A one-dimensional cluster A₂B₂ with contact forces

The real line holds two bosons A of mass 4 and two bosons B of mass 1. H = Σpᵢ²/2mᵢ + Σgᵢⱼδ(xᵢ − xⱼ) over six pairs (ħ = 1), where g(AA) = −3, g(AB) = −2 and g(BB) = −2. Is A₂B₂ stable, and where is the bottom E of its spectrum?

Decimal bounds, including those on the margin of stability, are rounded outwards (lower ones down, upper ones up). Percentages come from the printed bounds.

A pair of reduced mass μ has the cusp exp(−κ|x|), with κ = −μg: κ(AA) = 3 × 2 = 6, κ(AB) = 2 × 4/5 = 8/5 and κ(BB) = 2 × 1/2 = 1. So A₂ is bound at −½ × 6 × 3 = −9, AB is bound at −½ × 8/5 × 2 = −8/5 and B₂ is bound at −½ × 1 × 2 = −1.

Hall–Post: the internal kinetic energy is the sum of the pairs' relative ones with weights (mᵢ + mⱼ)/10, and each weight divides that pair's energy. That gives E ≥ −9/(4/5) − 4 × (8/5)/(1/2) − 1/(1/5) = −581/20 = −29.0500.

Barta: E is at least the least Hψ/ψ of any positive ψ. The product ψ of the six cusps cancels every δ, and decays in each gap at the rate a = Σκ of the pairs spanning it. With vᵢ = −∂ᵢ ln ψ/mᵢ, the four orderings up to reflection have
ordering | a | v | Hψ/ψ = −Σ½mv² | probability, rounded to sum to 1
AABB | 46/5, 32/5, 21/5 | −23/10, 7/10, 11/5, 21/5 | −529/50 − 49/50 − 121/50 − 441/50 = −114/5 | 0.4068
ABAB | 46/5, 51/5, 21/5 | −23/10, −1, 3/2, 21/5 | −529/50 − 1/2 − 9/2 − 441/50 = −122/5 | 0.2553
ABBA | 46/5, 51/5, 46/5 | −23/10, −1, 1, 23/10 | −529/50 − 1/2 − 1/2 − 529/50 = −554/25 | 0.0583
BAAB | 21/5, 51/5, 21/5 | −21/5, −3/2, 3/2, 21/5 | −441/50 − 9/2 − 9/2 − 441/50 = −666/25 | 0.2796
The least value, in BAAB, proves E ≥ −666/25 = −26.6400. The probabilities go as 1/Πa, halved for ABBA and BAAB with no separate mirror image, and averaging with their unrounded values gives E ≤ −24.2447.

The v need not be a gradient. Squaring ∂ᵢ + mᵢvᵢ proves E ≥ −max Σ½mv² whenever the separation speeds of two neighbours, before and after their exchange, add up to at least −2g: 6 for AA, 4 for AB and 4 for BB. The optimum rounds to this, with v reversed and negated in mirror images.
ordering | v | Σ½mv²
AABB | −2.35, 0.65, 2.38, 4.38 | 24.3144
ABAB | −2.35, −0.76, 1.51, 4.1 | 24.299
ABBA | −2.41, −1, 1, 2.41 | 24.2324
BAAB | −3.91, −1.5, 1.5, 3.91 | 24.2881
In AABB, for instance, AA has 2 × 3 = 6, AB has 1.73 + 2.27 = 4 with ABAB and BB has 2 × 2 = 4. Hence E ≥ −24.3144.

For an upper bound, let the rate in a gap depend freely on the two groups that it separates: a = 9.3 for A–AB₂, 4.1 for B–A₂B, 6.5 for A₂–B₂ and 10.1 for AB–AB.
ordering | probability, rounded to sum to 1 | v | Σ½mv² | contacts Σga
AABB | 0.3976 | −2.325, 0.7, 2.4, 4.1 | 23.08 | −27.9 − 13 − 8.2 = −49.1
ABAB | 0.2558 | −2.325, −0.8, 1.5, 4.1 | 24.04 | −18.6 − 20.2 − 8.2 = −47
ABBA | 0.0564 | −2.325, −0.8, 0.8, 2.325 | 22.26 | −18.6 − 20.2 − 18.6 = −57.4
BAAB | 0.2902 | −4.1, −1.5, 1.5, 4.1 | 25.81 | −8.2 − 30.3 − 8.2 = −46.7
The unrounded entries give E ≤ −24.2651, and sums of 3, 8 and 24 such functions, with identical particles told apart and then symmetrized, give −24.2724, −24.2786 and −24.2797 (0.82 s).

Against E ≤ −24.2797, relative gaps are 20% for Hall–Post, 9.7% for Barta and 0.075% for the unrounded v, whose bound is −24.2980 (10 ms). Uncertified, the optimum's multipliers (and the trial state) give probability 0.383 (0.391) to AABB, 0.307 (0.297) to BAAB and 0.256 (0.255) to ABAB, the trial state's three likeliest orderings, while ⟨δ⟩ is 6.64 (6.64) for AA, 3.02 (3.02) for AB and 2.26 (2.23) for BB.

The same bound on the fragments gives thresholds of at least −14.7047 for B + A₂B, −10 for A₂ + B₂, at least −5.6137 for A + AB₂ and −16/5 for AB + AB. So A₂B₂ is stable, by at least 9.5750, or about 39% of |E|.